Raising a lower bound with T1 and T2 operators, a few at a time: two C–C π bonds of the molecule CC#CN=O

The molecule C₃H₃NO (SMILES CC#CN=O, with its heavy atoms numbered from the left). Bond lengths in Å: C2–C3 1.22. We keep 4 electrons in 4 atom-centred combinations of RHF/6-31G orbitals, and freeze the other 32. They are 1 = p(C2), 2 = p(C3), 3 = p′(C2), 4 = p′(C3).

Let a_p and b_p remove an up and a down electron from orbital p, and E_pq = a_p†a_q + b_p†b_q. Then H = Σ h_pq E_pq + ½ Σ (pq|rs) (E_pq E_rs − δ_qr E_ps) is defined by these rounded integrals, with h_pq = h_qp and (pq|rs) = (qp|rs) = (rs|pq). Any others are set to zero. That can drop small repulsion integrals, apart from their mean field, which we add to h. With that and the rounding, this H is only a model of the active space. Energies are in millihartree.
h11 = −1518, h22 = −1644, h33 = −1539, h44 = −1611, h12 = −177, h34 = −197
(11|11) = 616, (11|22) = 339, (11|33) = 557, (11|44) = 343, (22|22) = 590, (22|33) = 331, (22|44) = 548, (33|33) = 627, (33|44) = 353, (44|44) = 636
(12|12) = 6, (13|13) = 32, (24|24) = 31, (34|34) = 6
(11|12) = −16, (11|34) = −7, (22|12) = −10, (22|34) = −8, (33|12) = −15, (33|34) = −7, (44|12) = −10, (44|34) = −8
(12|34) = 3, (13|24) = 4

E₀ is the lowest energy of this finite-basis H for 4 electrons with total spin 0. ⟨H⟩ is linear in the moments γ_pq = ⟨E_pq⟩ and Γ(pq|rs) = ⟨E_pq E_rs⟩ − δ_qr γ_ps, the spin-free one- and two-electron reduced density matrices (RDMs). As H is real, we can take the state to be real, with γ_pq = γ_qp and Γ(pq|rs) = Γ(rs|pq) = Γ(qp|sr). Minimizing ⟨H⟩ over all values of the moments that meet a chosen set of necessary conditions is a semidefinite program, and gives a lower bound (the variational 2-RDM method, or bootstrap).

Our operators are the excitations E_pq, the triplet excitations M_pq = √6 b_p†a_q, the singlet pairs S_pq = b_q a_p + b_p a_q, the triplet pairs T_pq = √6 a_q a_p, the hole pairs S† and T†, and c_p = √2 a_p and c†. The square roots only clear fractions. Averaging a state over all directions of its spin leaves γ and Γ unchanged, so we always do so, for trial states too. Then γ and Γ determine the averages of our operators' products, through ⟨a_p†a_q⟩ = γ_pq/2, ⟨a_p†b_r†b_s a_q⟩ = [2Γ(pq|rs) + Γ(ps|rq)]/6 and ⟨a_p†a_r†a_s a_q⟩ = [Γ(pq|rs) − Γ(ps|rq)]/6, and the same with a and b exchanged.

The N-representability conditions that we impose are:
- Sum rules, two for the number of electrons and one for the total spin: Σ γ_pp = 4, Σ_r Γ(pq|rr) = 3γ_pq and Σ_r Γ(pr|rq) = 0.
- The square O†O has ⟨O†O⟩ ≥ 0 for every real combination O of the operators in a chosen basis, so that their moment matrix ⟨A†B⟩ is positive semidefinite. It has a block for each type of operator, and the constant 1 counts as type E. Complete blocks give the P (S, T), Q (S†, T†) and G (E, M) conditions.

For a cubic operator O, the three-body terms cancel in the anticommutator {O†, O} = O†O + OO†, which we take as its square. So ⟨{O†, O}⟩ ≥ 0 is one more condition on the same moments (Erdahl). Cubic operators in the basis get blocks of their own, with entries ⟨{A†, B}⟩. The blocks Ec and Ma hold the products E_pq c_r (spin 1/2) and M_pq a_r (spin 3/2), and if complete they give the T2 condition. Sc and Ta hold S_pq c_r (spin 1/2) and T_pq a_r (spin 3/2), and give T1. Not all are independent, as S_pq c_r + S_qr c_p + S_rp c_q = 0.

This H is small enough to diagonalize, so we do that first. To make a trial state, we take the main kets of the exact lowest state, and optimize and round their amplitudes. This trial state, which we don't normalize, gives an upper bound. In its kets, pq creates the singlet pair a_p†b_q† + a_q†b_p†, and pp creates a_p†b_p†.
ψ = 200|22 33⟩ + 196|12 34⟩ + 188|22 34⟩ + 146|12 44⟩ + 136|12 33⟩ + 122|11 44⟩ + 110|11 34⟩ + 102|22 44⟩ + 57|11 33⟩ + 15|13 24⟩ − 12|11 22⟩ − 10|33 44⟩
Its energy is U ≈ −4528.122, and its correlation energy, counted from the determinant of its most occupied natural orbitals, is 59. The orbitals hold 0.80, 1.20, 1.03 and 0.97 electrons. By the gap we mean U minus the lower bound, and by a gain or loss a rise or fall of the lower bound. We also use E₀ to judge our progress and decide when to stop.

We start with every linear and quadratic operator in the basis. The bound is then −4529.849.

At each step we look for single operators or small groups that would rule out the current minimizer, and shortlist them, mainly by cheap estimates that use ψ. We try each candidate by solving again, and keep the one that raises the bound most per operator. Those that we show or work through are picked afterwards: the winner, and a sample that favours large gains and violations. Choices are made before rounding, and ties or very near ties are broken arbitrarily. Gains, losses and computed bounds follow from the rounded gaps, so a very small gain or loss shows as zero. Moments, matrix entries, weights and other diagnostics are each rounded from unrounded values, so they can disagree in the last digits, or show as zero when small. Numbers are computed in floating point unless they are called proved. Proved bounds are rounded outwards, and the windows between them come from the printed numbers, as do percentages. By the minimizer we mean the optimal moments, taken near their analytic centre if they aren't unique.

Step 1. The gap is 1.727. We try 22 candidates, and show 4.
Gains from some candidates: M31a3, M31a4, M41a3, M42a3 and M42a4 → 0.280; S11c3, S11c4, S12c4, S14c2 and S22c3 → 0.250; S11c3, S13c2, S14c2 and S22c3 → 0.130; S14c3, S23c4, S33c2, S44c1 and S44c2 → 0.274.
A larger group can help where its members can't. So when progress is slow, we may also add many of a block's operators at once, and repeatedly drop those that the certificate needs least. Of the groups along the way that are small enough for one step (never over 14) and keep over 15% of the gain that the pruning starts with, we take the one that gains most per operator. Blocks that are hardly violated or lack fewer than four operators are left out. A dash means that the operators added gain too little to be worth pruning, or that pruning left no such group.
block | lowest eigenvalue if complete | missing operators | gain from all | group left by pruning | its gain | per operator
Ec | −0.010 | 64 | 1.304 | – | – | –
Ma | −0.0089 | 24 | 0.542 | M13a4, M23a4, M31a3, M31a4, M32a4, M41a3, M42a3 | 0.390 | 0.056
Sc | −0.011 | 24 | 0.542 | S14c3, S33c1, S33c2, S44c2 | 0.264 | 0.066
We keep S14c3, S33c1, S33c2 and S44c2.

The dual solution is a certificate: it writes ⟨H⟩ as the bound plus nonnegative terms, such as weighted squares. A term's slack is its value in ψ, so the slacks add up to the gap and show where the bound, or ψ, falls short. In a tight certificate, an operator's square can therefore have a large weight only if the operator nearly annihilates ψ. A certificate's split into squares isn't unique, so squares that we quote in different places can come from different splits.

Step 2. The gap is 1.463. We try 31 candidates, and show 7.
Terms with most slack, taking at most one from each block: the square of E11 + 0.82 E33 + 0.38 E21 − 1.66 + … with weight 305 has 0.78; the square of M41 − 0.85 M42 − 0.78 M32 − 0.73 M23 + … with weight 11 has 0.23.
Gains from some candidates: M41a2 and M43a4 → 0.035; S11c2 → 0.037; S13c4 → 0.019; S24c3 → 0.040; S34c1 → 0.019; S34c2 → 0.026; S44c1 → 0.024.
We again try pruning whole blocks.
block | lowest eigenvalue if complete | missing operators | gain from all | group left by pruning | its gain | per operator
Ec | −0.0089 | 64 | 1.040 | E11c3, E14c1, E22c3, E22c4, E23c2, E24c2, E33c3, E33c4, E34c3, E42c2, E43c3, E43c4, E44c3, E44c4 | 0.254 | 0.018
Ma | −0.011 | 24 | 0.278 | M11a4, M12a3, M21a3, M21a4, M33a4 | 0.118 | 0.024
Sc | −0.014 | 20 | 0.278 | S22c1, S23c4, S24c3, S44c1 | 0.182 | 0.046
We keep S22c1, S23c4, S24c3 and S44c1.

Step 3. The gap is 1.281. We try 14 candidates.
As a check, we then solve for each operator not yet in block Sc, with these gains: S11c2 → 0.051; S11c3 → 0.000; S11c4 → 0.000; S12c3 → 0.000; S12c4 → 0.000; S13c2 → 0.000; S13c4 → 0.009; S14c2 → 0.000; S22c3 → 0.000; S22c4 → 0.000; S23c1 → 0.000; S24c1 → 0.000; S33c4 → 0.000; S34c1 → 0.009; S34c2 → 0.000; S44c3 → 0.000.
The best of these is also the best of our candidates. We keep S11c2, which takes three electrons from p(C2) and p(C3). The new certificate has S11c2 in the square of S22c1 − 0.79 S11c2 + 0.25 S44c1 + 0.21 S24c3 + …, with weight 38, and its cross terms with S11c2 supply −241 of the coefficient −354 of γ12 in ⟨H⟩.

Step 4. The gap is 1.230. We try 8 candidates, and show 5.
Gains from some candidates: M11a2, M32a3, M41a3 and M42a3 → 0.002; M11a3, M12a3, M12a4 and M21a4 → 0.036; S11c3, S11c4, S14c2 and S22c3 → 0.036; S13c4 → 0.003; S34c1 → 0.003.
We again try pruning whole blocks.
block | lowest eigenvalue if complete | missing operators | gain from all | group left by pruning | its gain | per operator
Ec | −0.0074 | 64 | 0.807 | E11c3, E11c4, E13c1, E22c3, E22c4, E23c2, E33c3, E33c4, E34c4, E43c4, E44c4 | 0.139 | 0.013
Ma | −0.0032 | 24 | 0.045 | M12a3, M21a3, M21a4, M22a4, M33a4 | 0.036 | 0.0072
Sc | −0.0040 | 15 | 0.045 | S11c3, S11c4, S14c2, S22c3 | 0.036 | 0.0090
We keep E11c3, E11c4, E13c1, E22c3, E22c4, E23c2, E33c3, E33c4, E34c4, E43c4 and E44c4.

If a square averages to −v at the minimizer, forcing it up to zero should raise the bound by about kv²/2, where k is its stiffness. A new operator often gains more than that, since it allows other squares too. One extra solve gives the stiffness of every square: 1/k = gᵀ(∇²Φ)⁻¹g, where g is the gradient of that average with respect to the independent moments, and Φ = −μ Σ log det is the interior-point solver's barrier, summed over the blocks and scalar inequalities, at the central path's point with μ = gap/200.

Step 5. The gap is 1.091. We try 28 candidates, and show 9.
add | lowest eigenvector of the enlarged matrix | eigenvalue −v | eigenvector's square in ψ | k | kv²/2 | gain
E21c3, E21c4, E32c2 | 0.4 E33c4 − 0.3 E11c3 − 0.3 E13c1 − 0.3 E33c3 + … | −0.0017 | 0.0019 | 68000 | 0.10 | 0.225
E21c4 | 0.5 E13c1 + 0.5 E33c3 + 0.4 E23c2 + 0.1 E21c4 + … | −0.00034 | 0.0012 | 660000 | 0.038 | 0.052
E21c4, E32c2 | 0.5 E33c3 + 0.4 E13c1 + 0.4 E23c2 + 0.4 E43c4 + … | −0.00091 | 0.0013 | 250000 | 0.10 | 0.166
E31c1 | 0.6 E33c3 + 0.4 E13c1 + 0.4 E43c4 + 0.03 E31c1 + … | −0.00040 | 0.00046 | 1700000 | 0.14 | 0.133
E32c2 | 0.5 E33c3 + 0.5 E13c1 + 0.4 E23c2 + 0.03 E32c2 + … | −0.00035 | 0.00048 | 1500000 | 0.092 | 0.103
E41c1 | 0.5 E33c3 + 0.5 E13c1 + 0.4 E23c2 + 0.016 E41c1 + … | −0.000074 | 0.00057 | 9200000 | 0.025 | 0.029
E41c2 | 0.5 E33c3 + 0.5 E13c1 + 0.4 E23c2 − 0.023 E41c2 + … | −0.00033 | 0.00049 | 2400000 | 0.13 | 0.115
E42c1 | 0.6 E33c3 + 0.4 E13c1 + 0.4 E43c4 − 0.03 E42c1 + … | −0.00040 | 0.00050 | 1600000 | 0.13 | 0.127
S34c1 | 0.7 S33c2 + 0.5 S11c2 − 0.5 S34c1 − 0.2 S44c2 + … | −0.00022 | 0.000060 | 41000 | 0.001 | 0.002
We keep E31c1, which takes two electrons from p(C2) and puts one into p′(C2).

Step 6. The gap is 0.958. We try 24 candidates, and show 8.
Slack in each block or other part of the certificate, leaving out any that rounds to zero: E 0.57, M 0.10, S 0.01, S† 0.12, Ec 0.15, Sc 0.01.
Terms with most slack: the square of E11 + 0.77 E33 + 0.42 E21 − 1.92 + … with weight 327 has 0.57; the square of E33c3 + 0.93 E13c1 + 0.85 E23c2 + 0.74 E43c4 + … with weight 128 has 0.15.
The minimizer has Γ(11|11) = 0.2171 (0.2200 in ψ) and Γ(11|33) = 0.714 (0.721 in ψ). For A = S11c2, B = S14c3, C = S34c1 and D = S33c1,
⟨{A†, A}⟩ = 8 − 8γ11 − 4γ22 + 4Γ(11|11) + 4Γ(11|22) = 0.005056
⟨{A†, B}⟩ = 2Γ(14|23) = 0.047834, ⟨{B†, B}⟩ = 4 − 2γ11 − 2γ33 − 2γ44 + Γ(11|33) + 2Γ(11|44) + 2Γ(14|41) + Γ(33|44) = 0.705694
⟨{A†, C}⟩ = −2Γ(13|24) − 2Γ(14|23) = −0.085110, ⟨{B†, C}⟩ = −2 + γ11 + γ33 + γ44 − Γ(11|44) + Γ(13|31) − Γ(14|41) − Γ(33|44) − Γ(34|43) = −1.313931, ⟨{C†, C}⟩ = 4 − 2γ11 − 2γ33 − 2γ44 + Γ(11|33) + Γ(11|44) + 2Γ(33|44) + 2Γ(34|43) = 2.45474
⟨{A†, D}⟩ = −4Γ(13|23) = −0.0041, ⟨{B†, D}⟩ = 2γ34 − 2Γ(11|34) − 2Γ(13|41) − 2Γ(33|34) = 0.1549, ⟨{C†, D}⟩ = −4γ34 + 2Γ(11|34) + 4Γ(33|34) = −0.305, ⟨{D†, D}⟩ = 8 − 4γ11 − 8γ33 + 4Γ(11|33) + 4Γ(33|33) = 1.09
So O = A − 0.9B − 0.448C + 0.007D has ⟨{O†, O}⟩ = −0.00010, against 0.000022 in ψ.
Adding S34c1 would give the enlarged matrix the lowest eigenvalue −0.00017, whose eigenvector's square has stiffness 37000, which suggests a gain of 0.001. It gains 0.002.
Other candidates:
add | eigenvector | −v | in ψ | k | kv²/2 | gain
E12c3, E12c4 | 0.6 E33c3 + 0.4 E43c4 + 0.4 E13c1 + 0.4 E23c2 + … | −0.00058 | 0.00054 | 230000 | 0.039 | 0.135
E12c3, E21c4 | 0.5 E33c3 + 0.4 E13c1 + 0.4 E23c2 + 0.4 E11c3 + … | −0.00063 | 0.0010 | 150000 | 0.030 | 0.074
E12c4 | 0.6 E33c3 + 0.5 E13c1 + 0.4 E23c2 + 0.03 E12c4 + … | −0.00017 | 0.00033 | 5400000 | 0.078 | 0.070
E21c3, E21c4 | 0.4 E13c1 + 0.4 E11c3 + 0.4 E23c2 + 0.4 E33c3 + … | −0.0010 | 0.0016 | 90000 | 0.045 | 0.123
E21c3, E21c4, E24c1 | 0.4 E33c4 − 0.3 E33c3 + 0.3 E44c4 − 0.3 E11c3 + … | −0.0015 | 0.0021 | 38000 | 0.043 | 0.144
E21c4 | 0.5 E13c1 + 0.5 E33c3 + 0.4 E23c2 + 0.1 E21c4 + … | −0.00039 | 0.00087 | 570000 | 0.043 | 0.073
S13c4 | 0.7 S11c2 + 0.5 S13c4 + 0.5 S33c2 + 0.2 S14c3 + … | −0.00016 | 0.000055 | 37000 | <0.001 | 0.002
We keep E21c4, which takes two electrons from p(C2) and p′(C3) and puts one into p(C3).

Step 7. The gap is 0.885. We try 26 candidates, and show 9.
The minimizer has Γ(11|11) = 0.2179 (0.2200 in ψ) and Γ(11|33) = 0.715 (0.721 in ψ). For A = S11c2, B = S14c3, C = S34c1 and D = S33c1,
⟨{A†, A}⟩ = 8 − 8γ11 − 4γ22 + 4Γ(11|11) + 4Γ(11|22) = 0.00508
⟨{A†, B}⟩ = 2Γ(14|23) = 0.049085, ⟨{B†, B}⟩ = 4 − 2γ11 − 2γ33 − 2γ44 + Γ(11|33) + 2Γ(11|44) + 2Γ(14|41) + Γ(33|44) = 0.70713
⟨{A†, C}⟩ = −2Γ(13|24) − 2Γ(14|23) = −0.08731, ⟨{B†, C}⟩ = −2 + γ11 + γ33 + γ44 − Γ(11|44) + Γ(13|31) − Γ(14|41) − Γ(33|44) − Γ(34|43) = −1.31581, ⟨{C†, C}⟩ = 4 − 2γ11 − 2γ33 − 2γ44 + Γ(11|33) + Γ(11|44) + 2Γ(33|44) + 2Γ(34|43) = 2.45734
⟨{A†, D}⟩ = −4Γ(13|23) = −0.0066, ⟨{B†, D}⟩ = 2γ34 − 2Γ(11|34) − 2Γ(13|41) − 2Γ(33|34) = 0.1560, ⟨{C†, D}⟩ = −4γ34 + 2Γ(11|34) + 4Γ(33|34) = −0.308, ⟨{D†, D}⟩ = 8 − 4γ11 − 8γ33 + 4Γ(11|33) + 4Γ(33|33) = 1.09
So O = A − 0.83B − 0.41C + 0.01D has ⟨{O†, O}⟩ = −0.00021, against 0.000058 in ψ.
Adding S34c1 would give eigenvalue −0.00049 and stiffness 39000, so we expect 0.005. It gains 0.008.
Other candidates:
add | eigenvector | −v | in ψ | k | kv²/2 | gain
E14c2 | 0.5 E13c1 + 0.5 E33c3 + 0.5 E23c2 − 0.018 E14c2 + … | −0.000031 | 0.00030 | 6000000 | 0.003 | 0.009
E21c3 | 0.5 E13c1 + 0.5 E33c3 + 0.4 E23c2 + 0.03 E21c3 + … | −0.00021 | 0.00058 | 1100000 | 0.024 | 0.050
E34c3 | 0.5 E33c3 + 0.5 E13c1 + 0.4 E23c2 − 0.05 E34c3 + … | −0.000035 | 0.00040 | 6500000 | 0.004 | 0.011
E41c2 | 0.5 E33c3 + 0.5 E13c1 + 0.4 E23c2 + 0.04 E41c2 + … | −0.000060 | 0.00041 | 4800000 | 0.009 | 0.017
E43c3 | 0.5 E33c3 + 0.5 E13c1 + 0.4 E23c2 + 0.05 E43c3 + … | −0.00019 | 0.00043 | 1200000 | 0.022 | 0.042
E44c3 | 0.6 E33c3 + 0.5 E13c1 + 0.4 E23c2 + 0.1 E44c3 + … | −0.000091 | 0.00026 | 3400000 | 0.014 | 0.031
M31a2, M33a4 | 0.8 M31a2 + 0.6 M33a4 | −0.00011 | 0.000026 | 100000 | 0.001 | 0.002
S13c4 | 0.6 S11c2 + 0.5 S33c2 + 0.5 S13c4 + 0.2 S14c3 + … | −0.00046 | 0.000045 | 37000 | 0.004 | 0.008
We keep E21c3, which takes two electrons from p(C2) and p′(C2) and puts one into p(C3).

Step 8. The gap is 0.835. We try 22 candidates, and show 5.
Gains from some candidates: E13c2 → 0.007; E24c1 → 0.021; E44c3 → 0.030; S13c4 → 0.015; S34c1 → 0.015.
We again try pruning whole blocks.
block | lowest eigenvalue if complete | missing operators | gain from all | group left by pruning | its gain | per operator
Ec | −0.0063 | 50 | 0.412 | E14c1, E24c2, E32c2, E34c3, E41c1, E44c3 | 0.072 | 0.012
Ma | −0.0030 | 24 | 0.033 | – | – | –
Sc | −0.0038 | 15 | 0.033 | – | – | –
We keep E44c3, which takes two electrons from p′(C2) and p′(C3) and puts one into p′(C3).

Step 9. The gap is 0.805. We try 29 candidates, and show 8.
The minimizer has Γ(13|31) = −0.3995 (−0.4024 in ψ; coefficient 32 in ⟨H⟩, counting every term with this moment). For A = M13a4, B = M32a3 and C = M42a4,
⟨{A†, A}⟩ = 3γ11 − 2Γ(11|33) − 2Γ(11|44) − Γ(13|31) − Γ(14|41) + Γ(33|44) − Γ(34|43) = 0.00328
⟨{A†, B}⟩ = 2Γ(13|24) + Γ(14|23) = 0.05980, ⟨{B†, B}⟩ = 3γ33 − Γ(22|33) − 2Γ(23|32) − 3Γ(33|33) = 1.75927
⟨{A†, C}⟩ = −Γ(13|24) − 2Γ(14|23) = −0.06513, ⟨{B†, C}⟩ = −Γ(33|44) − 2Γ(34|43) = −1.84297, ⟨{C†, C}⟩ = 3γ44 − Γ(22|44) − 2Γ(24|42) − 3Γ(44|44) = 1.93482
So O = A + 0.6B + 0.6C has ⟨{O†, O}⟩ = −0.00018, against 0.00016 in ψ.
Adding M13a4, M32a3 and M42a4 would give eigenvalue −0.00015 and stiffness 110000, so we expect 0.001. They gain 0.001.
Other candidates:
add | eigenvector | −v | in ψ | k | kv²/2 | gain
E14c1 | 0.5 E33c3 + 0.5 E13c1 + 0.4 E23c2 − 0.004 E14c1 + … | −0.000014 | 0.00027 | 36000000 | 0.004 | 0.006
E23c1 | 0.5 E33c3 + 0.5 E13c1 + 0.4 E23c2 + 0.007 E23c1 + … | −0.000016 | 0.00026 | 32000000 | 0.004 | 0.006
E24c1 | 0.5 E33c3 + 0.4 E13c1 + 0.4 E23c2 − 0.04 E24c1 + … | −0.000057 | 0.00035 | 8800000 | 0.014 | 0.020
M11a2, M13a4 | 0.8 M13a4 + 0.5 M11a2 | −0.00015 | 0.000062 | 70000 | 0.001 | 0.001
M31a2, M33a4 | 0.8 M31a2 + 0.6 M33a4 | −0.000014 | 0.000033 | 71000 | <0.001 | 0.000
S13c4 | 0.6 S11c2 + 0.5 S33c2 + 0.5 S13c4 + 0.2 S14c3 + … | −0.00072 | 0.000032 | 29000 | 0.008 | 0.017
S34c1 | 0.7 S33c2 + 0.5 S11c2 − 0.5 S34c1 − 0.2 S44c2 + … | −0.00080 | 0.000062 | 32000 | 0.010 | 0.017
We keep E24c1, which takes two electrons from p(C2) and p′(C3) and puts one into p(C3).

Step 10. The gap is 0.785. We try 28 candidates, and show 7.
The minimizer has Γ(13|31) = −0.3991 (−0.4024 in ψ; coefficient 32 in ⟨H⟩). For A = M13a4 and B = M11a2,
⟨{A†, A}⟩ = 3γ11 − 2Γ(11|33) − 2Γ(11|44) − Γ(13|31) − Γ(14|41) + Γ(33|44) − Γ(34|43) = 0.00331
⟨{A†, B}⟩ = Γ(13|24) − Γ(14|23) = −0.00522, ⟨{B†, B}⟩ = 3γ11 − 3Γ(11|11) − Γ(11|22) − 2Γ(12|21) = 0.00787
So O = A + 0.7B has ⟨{O†, O}⟩ = −0.00014, against 0.000039 in ψ.
Adding M11a2 and M13a4 would give eigenvalue −0.00011 and stiffness 95000, so we expect 0.001. They gain 0.000.
Other candidates:
add | eigenvector | −v | in ψ | k | kv²/2 | gain
E12c3, E43c3 | 0.4 E11c4 − 0.4 E43c3 − 0.4 E12c3 + 0.3 E44c3 + … | −0.0022 | 0.0013 | 6100 | 0.015 | 0.023
E12c4, E34c3 | 0.4 E33c3 − 0.4 E21c4 − 0.4 E34c4 + 0.3 E43c4 + … | −0.00040 | 0.0020 | 17000 | 0.001 | 0.019
E13c2 | 0.6 E33c3 + 0.4 E23c2 + 0.4 E43c4 + 0.03 E13c2 + … | −0.000062 | 0.00042 | 1600000 | 0.003 | 0.010
E23c1 | 0.6 E33c3 + 0.4 E43c4 + 0.4 E23c2 − 0.08 E23c1 + … | −0.00013 | 0.00069 | 830000 | 0.007 | 0.017
S13c4 | 0.6 S11c2 + 0.5 S33c2 + 0.5 S13c4 + 0.2 S14c3 + … | −0.00055 | 0.000040 | 43000 | 0.007 | 0.012
S34c1 | 0.7 S33c2 + 0.5 S11c2 − 0.5 S34c1 − 0.2 S44c2 + … | −0.00061 | 0.000074 | 46000 | 0.009 | 0.012
We keep E23c1, which takes two electrons from p(C2) and p′(C2) and puts one into p(C3).

Step 11. The gap is 0.768. We try 22 candidates, and show 6.
add | eigenvector | −v | in ψ | k | kv²/2 | gain
E12c3, E43c3 | 0.4 E43c3 − 0.4 E11c4 + 0.4 E12c3 − 0.4 E44c3 + … | −0.0027 | 0.0014 | 5700 | 0.021 | 0.027
E12c4 | 0.5 E13c1 + 0.4 E22c3 + 0.4 E33c3 + 0.09 E12c4 + … | −0.00026 | 0.0010 | 48000 | 0.002 | 0.010
E14c1 | 0.5 E24c1 + 0.5 E13c1 − 0.4 E33c3 − 0.04 E14c1 + … | −0.00026 | 0.00056 | 87000 | 0.003 | 0.007
E34c3 | 0.5 E24c1 + 0.5 E44c4 + 0.4 E13c1 + 0.3 E34c3 + … | −0.0013 | 0.0010 | 27000 | 0.023 | 0.044
E43c3 | 0.6 E33c3 + 0.4 E43c4 + 0.3 E23c2 + 0.05 E43c3 + … | −0.000089 | 0.00072 | 480000 | 0.002 | 0.009
S34c1 | 0.5 S11c2 + 0.5 S33c2 − 0.5 S34c1 + 0.3 S22c1 + … | −0.00048 | 0.000037 | 52000 | 0.006 | 0.008
We keep E34c3, which takes two electrons from p′(C2) and p′(C3) and puts one into p′(C2).

Step 12. The gap is 0.724. We try 28 candidates, and show 10.
The minimizer has Γ(11|33) = 0.715 (0.721 in ψ). For A = S13c2, B = S11c4, C = S23c1 and D = S22c3,
⟨{A†, A}⟩ = 4 − 2γ11 − 2γ22 − 2γ33 + Γ(11|22) + 2Γ(11|33) + 2Γ(13|31) + Γ(22|33) = 0.49352
⟨{A†, B}⟩ = 2Γ(13|42) = −0.99786, ⟨{B†, B}⟩ = 8 − 8γ11 − 4γ44 + 4Γ(11|11) + 4Γ(11|44) = 2.1327
⟨{A†, C}⟩ = −2 + γ11 + γ22 + γ33 − Γ(11|33) + Γ(12|21) − Γ(13|31) − Γ(22|33) − Γ(23|32) = 0.56971, ⟨{B†, C}⟩ = −2Γ(12|43) − 2Γ(13|42) = −1.1420, ⟨{C†, C}⟩ = 4 − 2γ11 − 2γ22 − 2γ33 + Γ(11|22) + Γ(11|33) + 2Γ(22|33) + 2Γ(23|32) = 0.6653
⟨{A†, D}⟩ = 2γ12 − 2Γ(12|22) − 2Γ(12|33) − 2Γ(13|32) = −0.2329, ⟨{B†, D}⟩ = 0, ⟨{C†, D}⟩ = 2γ12 − 2Γ(12|22) + 2Γ(13|32) = −0.266, ⟨{D†, D}⟩ = 8 − 8γ22 − 4γ33 + 4Γ(22|22) + 4Γ(22|33) = 2.13
So O = A + 0.3B − 0.3C + 0.07D has ⟨{O†, O}⟩ = −0.00064, against 0.00030 in ψ.
Adding S11c4, S13c2, S22c3 and S23c1 would give eigenvalue −0.00065 and stiffness 57000, so we expect 0.012. They gain 0.012.
Other candidates:
add | eigenvector | −v | in ψ | k | kv²/2 | gain
E13c2, E14c1, E31c2, E32c2, E43c3 | 0.4 E44c3 + 0.4 E13c2 − 0.4 E11c3 − 0.3 E13c1 + … | −0.00068 | 0.00062 | 50000 | 0.012 | 0.050
E31c2, E32c1, E32c2 | 0.4 E33c4 + 0.4 E44c3 − 0.3 E11c3 + 0.3 E24c1 + … | −0.00047 | 0.0010 | 41000 | 0.005 | 0.020
E31c2, E32c2 | 0.5 E11c3 − 0.4 E44c3 − 0.3 E44c4 − 0.3 E33c4 + … | −0.00029 | 0.00078 | 140000 | 0.006 | 0.014
E32c2 | 0.5 E44c4 + 0.4 E24c1 − 0.4 E33c3 − 0.05 E32c2 + … | −0.00012 | 0.00047 | 200000 | 0.001 | 0.006
E41c1 | 0.5 E33c3 − 0.4 E24c1 − 0.4 E44c4 − 0.022 E41c1 + … | −0.00010 | 0.00031 | 200000 | 0.001 | 0.008
E42c2 | 0.5 E33c3 − 0.4 E44c4 − 0.4 E24c1 − 0.016 E42c2 + … | −0.00010 | 0.00029 | 190000 | 0.001 | 0.007
M11a3, M11a4, M12a3, M21a4, M33a4 | 0.9 M33a4 − 0.4 M11a4 + 0.3 M12a3 + 0.1 M21a4 + … | −0.00084 | 0.000014 | 49000 | 0.017 | 0.016
S13c4 | 0.7 S13c4 + 0.5 S11c2 + 0.4 S33c2 + 0.3 S22c1 + … | −0.00062 | 0.000054 | 26000 | 0.005 | 0.007
S34c1 | 0.6 S11c2 − 0.5 S34c1 + 0.4 S33c2 − 0.4 S14c3 + … | −0.00047 | 0.000065 | 39000 | 0.004 | 0.007
We keep E13c2, E14c1, E31c2, E32c2 and E43c3.

Step 13. The gap is 0.674. We try 17 candidates, and show 7.
Slack by part: E 0.43, S 0.01, S† 0.06, Ec 0.16, Sc 0.01.
Terms with most slack: the square of E11 + 0.91 E33 + 0.39 E21 − 1.93 + … with weight 209 has 0.43; the square of E33c3 + 0.72 E23c2 + 0.67 E43c4 − 0.64 E24c1 + … with weight 50 has 0.13.
add | eigenvector | −v | in ψ | k | kv²/2 | gain
E14c2 | 0.4 E13c2 − 0.4 E44c4 + 0.3 E22c3 − 0.1 E14c2 + … | −0.00024 | 0.00089 | 200000 | 0.006 | 0.019
E14c2, E41c1 | 0.4 E13c2 + 0.4 E22c3 + 0.3 E33c4 − 0.3 E21c4 + … | −0.00043 | 0.0010 | 120000 | 0.011 | 0.033
E32c1 | 0.5 E33c4 + 0.4 E44c3 + 0.4 E31c2 − 0.3 E32c1 + … | −0.00037 | 0.00095 | 73000 | 0.005 | 0.006
E41c1 | 0.4 E44c3 − 0.4 E34c3 + 0.3 E33c4 − 0.1 E41c1 + … | −0.000075 | 0.0010 | 330000 | 0.001 | 0.006
E41c2 | 0.4 E44c4 + 0.4 E34c3 − 0.3 E44c3 + 0.2 E41c2 + … | −0.000068 | 0.0011 | 490000 | 0.001 | 0.005
S13c4 | 0.6 S13c4 + 0.5 S11c2 + 0.5 S22c1 + 0.3 S33c2 + … | −0.00040 | 0.000028 | 49000 | 0.004 | 0.004
S34c1 | 0.5 S11c2 + 0.5 S22c1 + 0.5 S33c2 − 0.4 S34c1 + … | −0.00034 | 0.000056 | 62000 | 0.004 | 0.004
We keep E14c2, which takes two electrons from p(C3) and p′(C3) and puts one into p(C2).

Step 14. The gap is 0.655. We try 19 candidates, and show 7.
add | eigenvector | −v | in ψ | k | kv²/2 | gain
E12c4, E42c1 | 0.4 E42c1 − 0.3 E44c3 − 0.3 E33c4 + 0.3 E31c1 + … | −0.00024 | 0.0010 | 210000 | 0.006 | 0.015
E12c4, E42c2 | 0.4 E42c2 − 0.4 E13c2 + 0.3 E31c2 − 0.3 E33c4 + … | −0.00025 | 0.00083 | 210000 | 0.007 | 0.018
E24c2 | 0.5 E24c2 + 0.4 E11c4 + 0.4 E24c1 + 0.3 E22c4 + … | −0.000093 | 0.00041 | 300000 | 0.001 | 0.004
E41c1 | 0.4 E33c3 − 0.4 E22c4 + 0.4 E13c2 − 0.2 E41c1 + … | −0.00011 | 0.00057 | 450000 | 0.003 | 0.014
E42c2 | 0.4 E33c3 − 0.4 E42c2 − 0.4 E31c2 + 0.3 E13c2 + … | −0.00012 | 0.00046 | 180000 | 0.001 | 0.004
S13c4 | 0.7 S22c1 + 0.4 S13c4 + 0.3 S11c2 + 0.3 S44c1 + … | −0.00015 | 0.000042 | 48000 | 0.001 | 0.001
S34c1 | 0.7 S22c1 − 0.3 S14c3 − 0.3 S34c1 + 0.3 S11c2 + … | −0.00012 | 0.000036 | 70000 | 0.001 | 0.001
We keep E41c1, which takes two electrons from p(C2) and puts one into p′(C3).

At steps 3 and 12 we also tried adding many operators at once and pruning them, but got no better small group. With 34 operators added, the bound is −4528.763 and the gap is 0.641. We stop here, after trying two more steps and undoing them, because they gain little per operator. The first one's best candidate, E12c4 and E42c2, would gain 0.011, which is only 0.0055 per operator. Adding many operators at once and pruning them gives no better small group.

To judge what completing one block would gain, we can add up kv²/2 over the negative eigenvectors that it would have at the last minimizer:
block | lowest eigenvalue | Σ kv²/2 | gain
Ec | −0.0043 | 0.60 | 0.218
Ma | −0.00032 | 0.003 | 0.005
Sc | −0.00036 | 0.003 | 0.005
Ta | 0 | 0 | 0.000
Completing every cubic block would leave a gap of 0.422.

To see which of the first 13 choices still matter, we take each out of the final basis in turn:
operators | gain when added | loss if removed now
S14c3, S33c1, S33c2, S44c2 | 0.264 | 0.072
S22c1, S23c4, S24c3, S44c1 | 0.182 | 0.074
S11c2 | 0.051 | 0.012
E11c3, E11c4, E13c1, E22c3, E22c4, E23c2, E33c3, E33c4, E34c4, E43c4, E44c4 | 0.139 | 0.589
E31c1 | 0.133 | 0.003
E21c4 | 0.073 | 0.013
E21c3 | 0.050 | 0.042
E44c3 | 0.030 | 0.037
E24c1 | 0.020 | 0.041
E23c1 | 0.017 | 0.027
E34c3 | 0.044 | 0.052
E13c2, E14c1, E31c2, E32c2, E43c3 | 0.050 | 0.071
E14c2 | 0.019 | 0.027

The sum-of-squares certificate for the conditions that we chose, rounded to rational numbers and verified in exact arithmetic, proves E₀ ≥ −4528.763. These are some of its main squares:
weight | operator | slack
233 | E11 + 0.84 E33 + 0.41 E21 − 1.91 + … | 0.43
133 | E33c3 − 0.76 E44c4 + 0.53 E43c4 − 0.47 E34c3 + … | 0.12
34 | S11c2 + 0.33 S22c1 − 0.14 S24c3 + 0.12 S33c2 + … | 0.001
21 | S23c4 + 0.73 S44c1 − 0.4 S14c3 − 0.32 S33c2 + … | 0.004
15 | S22c1 + 0.38 S24c3 + 0.33 S44c1 − 0.19 S14c3 + … | 0.0003
3.6 | E13c2 − 0.72 E14c1 − 0.66 E34c4 + 0.6 E11c4 + … | 0.02
To see why E33c3 and E43c4 go together, note that (E33c3)†|12 34⟩ = −0.5 (E43c4)†|12 34⟩. So this ket of ψ is annihilated by the adjoint of E33c3 + 0.5 E43c4. Its square averages to 0.66 in ψ, against 1.0 for E33c3 alone.
Note that (S23c4)†|12 34⟩ = −0.5 (S44c1)†|22 33⟩ and (S23c4)†|13 24⟩ = −0.5 (S44c1)†|22 33⟩. In ψ, |12 34⟩, |13 24⟩ and |22 33⟩ have amplitudes 196, 15 and 200, so they cancel in the adjoint of S23c4 + 0.53 S44c1. Its square averages to 0.046 in ψ, against 0.71 for S23c4 alone.
Note that (S24c3)†|12 34⟩ = −0.5 (S44c1)†|22 33⟩ and (S24c3)†|13 24⟩ = (S44c1)†|22 33⟩. In ψ, |12 34⟩, |13 24⟩ and |22 33⟩ have amplitudes 196, 15 and 200, so they cancel in the adjoint of S24c3 + 0.41 S44c1. Its square averages to 0.047 in ψ, against 0.53 for S24c3 alone.

With the trial state, we have proved −4528.763 ≤ E₀ ≤ −4528.121, a window of 0.642, or 1.1% of ψ's correlation energy. Our earlier diagonalization gave E₀ ≈ −4528.127, so the lower bound is off by 0.636 and the upper by 0.006.